12 + 12 unequal charges on the sphere S² with the Riesz repulsion 1/r²

24 classical particles lie on the unit sphere in ℝ³: 12 of kind A with charge q = 1 and 12 of kind B with charge q = 10. A pair at chord distance r has the energy qq′ times 1/r². Enclose the lowest total energy E₀.

Bounds are rounded outwards (lower ones down, upper ones up). Unless stated otherwise, gaps come from the printed bounds, and shares of the gap are rounded so that they add up.

With t = x·y = 1 − r²/2, two unit charges have f(t) = 1/(2 − 2t). The zonal polynomials of S² are P₁ = t, P₂ = (3t² − 1)/2, P₃ = (5t³ − 3t)/2, P₄ = (35t⁴ − 30t² + 3)/8, … By the addition theorem, Σ_ij z_i z_j P_k(t_ij) ≥ 0 for any weights z.

First take z = q. Then any h = Σ c_k P_k ≤ f with c₁, c₂, … ≥ 0 gives E₀ ≥ [17424c₀ − 1212h(1)]/2, as Σq = 132 and Σq² = 1212. That is the Delsarte–Yudin problem for M = 1452/101 ≈ 14.376 equal particles. If their low multipoles vanished, a particle's partners would have Σ t^j = M⟨t^j⟩ − 1, with the uniform average ⟨t^j⟩, that is −1, 3.7921, −1, 1.8752, −1, 1.0537, … The best h of degree m touches f at the nodes t of their Gauss or Radau rule, with weights w, and proves 606 Σ w f. The table uses the unrounded t and w.
m | t (w) | f(t) | lower bound
1 | −0.075 (13.38) | 0.4652 | 3771
2 | −1 (3.28), 0.226 (10.1) | 0.2500, 0.6457 | 4447
3 | −0.624 (6.41), 0.431 (6.96) | 0.3079, 0.8791 | 4905
4 | −1 (1.35), −0.394 (6.39), 0.508 (5.64) | 0.2500, 0.3587, 1.015 | 5063
5 | −0.847 (2.79), −0.246 (5.51), 0.535 (5.08) | 0.2707, 0.4013, 1.076 | 5108

A single h touches f at the same t for all pairs, whatever their charges. Instead give pairs of the kinds a and b their own h_ab = c_ab + Σ G_k[a, b] P_k ≤ f. If the matrices G_k are positive semidefinite, each multipole term T_k = ½ Σ_ij q_i q_j G_k[a_i, a_j] P_k(t_ij) is nonnegative, and E is a constant plus Σ_pairs qq′(f − h_ab) + Σ T_k. A certificate of degree 4, checked in interval arithmetic, is
h_AA = 0.7975 + 1.426 P₁ + 1.307 P₂ + 1.125 P₃ + 0.694 P₄
h_AB = 0.8267 + 1.167 P₁ + 0.93 P₂ + 0.597 P₃ + 0.256 P₄
h_BB = 0.7766 + 0.956 P₁ + 0.662 P₂ + 0.331 P₃ + 0.098 P₄
The G_k pass an exact positivity test, with determinants 0.0014, 0.00033, 0.016, 0.0025. The constant is qq′c_ab for each pair, less ½q² Σ_k G_k[a, a] for each particle:
E₀ ≥ 66 × 0.7975 + 1440 × 0.8267 + 6600 × 0.7766 − 6 × 4.552 − 600 × 2.047 = 5113.131.

Semidefinite programs give the best certificates. The middle columns are the dual optimum's nearest shell with at least 0.05 partners, as t (partners), and are uncertified.
degree | A around A | A around B | B around B | lower bound | seconds
1 | 0.054 (11) | −0.015 (12) | −0.089 (11) | 3774 | 0.09
2 | 0.403 (9.55) | 0.311 (8.86) | 0.204 (8.35) | 4457 | 0.1
4 | 0.767 (8.16) | 0.638 (4.09) | 0.467 (4.94) | 5115 | 0.2
6 | 0.878 (3.45) | 0.716 (3.35) | 0.483 (4.59) | 5219.8 | 0.3
8 | 0.897 (1.02) | 0.739 (3.57) | 0.478 (4.47) | 5235.2 | 0.4
13 | 0.898 (0.1) | 0.756 (3.5) | 0.489 (3.99) | 5250.64 | 0.6
22 | 0.894 (0.08) | 0.756 (3.52) | 0.492 (3.91) | 5250.80 | 1.3

The best of 800 numerical descents (point group C1) has its nearest pairs in these ranges (up to four in a row).
pairs | t (partners) | energy of all such pairs
A around A | 0.91 to 0.84 (1.17), 0.64 to 0.53 (1.5), 0.37 to 0.15 (3.33), −0.05 to −0.07 (0.33) | 65.233
A around B | 0.79 to 0.73 (3), 0.43 to 0.28 (1.17), 0.18 to 0.12 (0.58), 0.04 to −0.29 (3.75) | 1240.486
B around B | 0.54 to 0.45 (3.83), 0.3 to 0.21 (1.17), −0.25 to −0.51 (3.83), −0.62 to −0.7 (1.17) | 3954.495
So 5250.80 ≤ E₀ ≤ 5260.22. Relative to the upper bound, the gap is 2.9% with a single h of degree 5, and with matrices 28% at degree 1, 15% at 2, 2.8% at 4, 0.77% at 6, 0.48% at 8, 0.18% at 13 and 0.18% at 22.

From unrounded values, the last gap comes from f − h on BB pairs (14%), T₁ (13%), f − h on AB pairs (12%), T₂ (8%) and other terms, each no larger (53% in all). In the degree-22 certificate, the top eigenvectors of G₁, G₂, …, times the charges, weight a B 6.91, 5.6, 4.27, 2.98, 1.74, 0.6, −0.39, −1.14 times as much as an A, against the charge ratio 10.